A local average in the two-species Widom–Rowlinson gas on the kagome lattice

The infinite kagome lattice has sites A, B and C in each cell (x,y). The bonds are A–B, A–B(−1,0), A–C, A–C(0,−1), B–C, B–C(1,−1) and their translates, where a bare letter means cell 0. Each site is empty (0, with n = 0) or holds a particle a or b (n = 1). cᵢⱼ is 1 for two particles of different species and otherwise 0. The Boltzmann weight has a factor (1 − cᵢⱼ) for each bond and (1/3)^nᵢ for each site. Bound ⟨nᵢ⟩ on site C, averaged over the lattice's symmetries, in any periodic Gibbs state.

Bounds are rounded outwards (lower ones down, upper ones up), and the gaps between them come from the printed numbers.

Averaging over lattice symmetries and permuting the species keeps a state Gibbs. In a Gibbs state any finite set of free sites has Boltzmann probabilities given its boundary (the Dobrushin–Lanford–Ruelle equations), but the boundary's distribution is unknown. So any quantity's average lies between its least and greatest conditional mean, and terms that average to zero by symmetry may be added to it first. The tables give these conditional means, with one boundary state for each distinct row of means, and in each ⟨X⟩ is the wanted average. Boundary states that break an exclusion, or leave the free sites no allowed state, cannot occur and are left out.

Let site 0 = A be free, with the boundary 1 = B, 2 = B(−1,0), 3 = C, 4 = C(0,−1). Take X = n₀, Y = (n₁ + n₂ + n₃ + n₄)/4, V = (n₀n₁ + n₀n₂ + n₀n₃ + n₀n₄)/4 and W = (n₁n₃ + n₂n₄)/2. By symmetry ⟨X⟩ = ⟨Y⟩ and ⟨V⟩ = ⟨W⟩.
boundary | odds 0:a:b | X | Y | V | W | X − (4/9)(X − Y) + (2/9)(V − W) | X − (5/24)(X − Y) + (5/42)(V − W)
0000 | 3:1:1 | 2/5 | 0 | 0 | 0 | 2/9 | 0.3167
000a | 3:1:0 | 1/4 | 1/4 | 1/16 | 0 | 0.264 | 0.257
00aa | 3:1:0 | 1/4 | 1/2 | 1/8 | 0 | 0.389 | 71/224
00ab | 1:0:0 | 0 | 1/2 | 0 | 0 | 2/9 | 0.104
0a0a | 3:1:0 | 1/4 | 1/2 | 1/8 | 1/2 | 0.278 | 0.257
0aaa | 3:1:0 | 1/4 | 3/4 | 3/16 | 1/2 | 0.403 | 71/224
0aba | 1:0:0 | 0 | 3/4 | 0 | 1/2 | 2/9 | 0.097
aaaa | 3:1:0 | 1/4 | 1 | 1/4 | 1 | 0.417 | 71/224
abab | 1:0:0 | 0 | 1 | 0 | 1 | 2/9 | 0.089
X − (4/9)(X − Y) + (2/9)(V − W) is least at 0000, 00ab and two other rows, so ⟨X⟩ ≥ 2/9. X − (5/24)(X − Y) + (5/42)(V − W) is greatest at 00aa, 0aaa and aaaa, so ⟨X⟩ ≤ 71/224.

Let sites 0 = B(−1,0) and 1 = A be free, with the boundary 2 = A(−1,0), 3 = C(−1,0), 4 = C(0,−1), 5 = B, 6 = C. Take X = (n₀ + n₁)/2, Y = (n₂ + n₃ + n₄ + n₅ + n₆)/5, V = n₀n₁ and W = (n₀n₂ + n₀n₃ + n₀n₄ + n₁n₄ + n₁n₅ + n₁n₆ + n₂n₃ + n₅n₆)/8. By symmetry ⟨X⟩ = ⟨Y⟩ and ⟨V⟩ = ⟨W⟩.
boundary | odds 00:0a:0b:a0:aa:b0:bb | X | Y | V | W | X − (7/17)(X − Y) + (2/7)(V − W) | X − (5/26)(X − Y) + (12/49)(V − W)
00000 | 9:3:3:3:1:3:1 | 8/23 | 0 | 2/23 | 0 | 0.2294 | 0.302
0000a | 9:3:0:3:1:3:0 | 11/38 | 1/5 | 1/19 | 1/38 | 0.260 | 0.279
000aa | 9:3:0:3:1:3:0 | 11/38 | 2/5 | 1/19 | 27/152 | 0.299 | 0.280
00a00 | 9:3:0:3:1:0:0 | 1/4 | 1/5 | 1/16 | 1/16 | 0.2294 | 0.240
00a0a | 9:3:0:3:1:0:0 | 1/4 | 2/5 | 1/16 | 3/32 | 0.303 | 0.271
00a0b | 3:0:0:1:0:0:0 | 1/8 | 2/5 | 0 | 1/32 | 2183/9520 | 0.170
00aaa | 9:3:0:3:1:0:0 | 1/4 | 3/5 | 1/16 | 1/4 | 0.341 | 0.271
00abb | 3:0:0:1:0:0:0 | 1/8 | 3/5 | 0 | 5/32 | 0.276 | 0.178
0a00a | 9:3:0:3:1:0:0 | 1/4 | 2/5 | 1/16 | 1/16 | 0.312 | 0.279
0a00b | 3:0:1:1:0:0:0 | 1/5 | 2/5 | 0 | 1/20 | 0.268 | 0.226
0a0aa | 9:3:0:3:1:0:0 | 1/4 | 3/5 | 1/16 | 7/32 | 0.349 | 0.279
0a0bb | 3:0:1:1:0:0:0 | 1/5 | 3/5 | 0 | 1/5 | 0.308 | 0.228
0aa0a | 9:3:0:3:1:0:0 | 1/4 | 3/5 | 1/16 | 1/8 | 0.376 | 0.302
0aa0b | 3:0:0:1:0:0:0 | 1/8 | 3/5 | 0 | 1/16 | 0.303 | 0.201
0aaaa | 9:3:0:3:1:0:0 | 1/4 | 4/5 | 1/16 | 9/32 | 0.414 | 0.302
0aabb | 3:0:0:1:0:0:0 | 1/8 | 4/5 | 0 | 3/16 | 0.349 | 0.209
0ab0a | 1:0:0:0:0:0:0 | 0 | 3/5 | 0 | 0 | 0.247 | 0.115
0abaa | 1:0:0:0:0:0:0 | 0 | 4/5 | 0 | 1/8 | 0.294 | 0.123
0abbb | 3:0:1:0:0:0:0 | 1/8 | 4/5 | 0 | 7/32 | 0.340 | 0.201
aa0aa | 9:3:0:3:1:0:0 | 1/4 | 4/5 | 1/16 | 3/8 | 0.387 | 0.279
aa0bb | 3:0:1:1:0:0:0 | 1/5 | 4/5 | 0 | 7/20 | 0.347 | 0.230
aaaaa | 9:3:0:3:1:0:0 | 1/4 | 1 | 1/16 | 7/16 | 0.452 | 1541/5096
aaabb | 3:0:0:1:0:0:0 | 1/8 | 1 | 0 | 11/32 | 0.387 | 0.209
aabaa | 1:0:0:0:0:0:0 | 0 | 1 | 0 | 1/4 | 0.340 | 0.131
X − (7/17)(X − Y) + (2/7)(V − W) is least at 00a0b, so ⟨X⟩ ≥ 2183/9520. X − (5/26)(X − Y) + (12/49)(V − W) is greatest at aaaaa, so ⟨X⟩ ≤ 1541/5096.

Using every such identity gives a linear program for the boundary states' probabilities. Each row below adds one set of free sites, which replaces any that it contains. Gaps are relative to |⟨nᵢ⟩|, which is 0.267 at the last row's midpoint.
region added | unknowns | ⟨nᵢ⟩ ≥ | ⟨nᵢ⟩ ≤ | gap | time
each single site | 11 | 0.222 | 0.317 | 36% | <0.01 s
B(−1,0), A | 44 | 0.247 | 0.284 | 14% | 0.01 s
C(0,−1), B(−1,0), A | 37 | 0.257 | 0.284 | 10% | 0.01 s
A, B, A(1,0) | 158 | 0.257 | 0.279 | 8.2% | 0.06 s
B(0,−1), C(0,−1), A(1,−1), A | 453 | 0.2633 | 0.2705 | 2.7% | 0.9 s
B(0,−1), C(0,−1), A(1,−1), A, B | 525 | 0.2633 | 0.2705 | 2.7% | 1 s
B(0,−1), C(0,−1), A(1,−1), C(1,−1), A, B | 210 | 0.2633 | 0.2705 | 2.7% | 0.2 s

In row 4, the range is [0.000, 0.343] from one region and its own symmetries alone, [0.252, 0.295] with identities between single sites and [0.257, 0.279] with those between pairs. The largest shifts, in total variation, that each neighbour alone can cause in a site's distribution sum to as much as 4×1/4 = 1.00, so Dobrushin's criterion does not apply. With the weight (1/3)^(nᵢ) changed to w^(nᵢ), row 4 gives [0.150, 0.154] at w = 1/8, [0.198, 0.207] at w = 1/5, [0.306, 0.348] at w = 1/2 and [0.341, 0.405] at w = 2/3.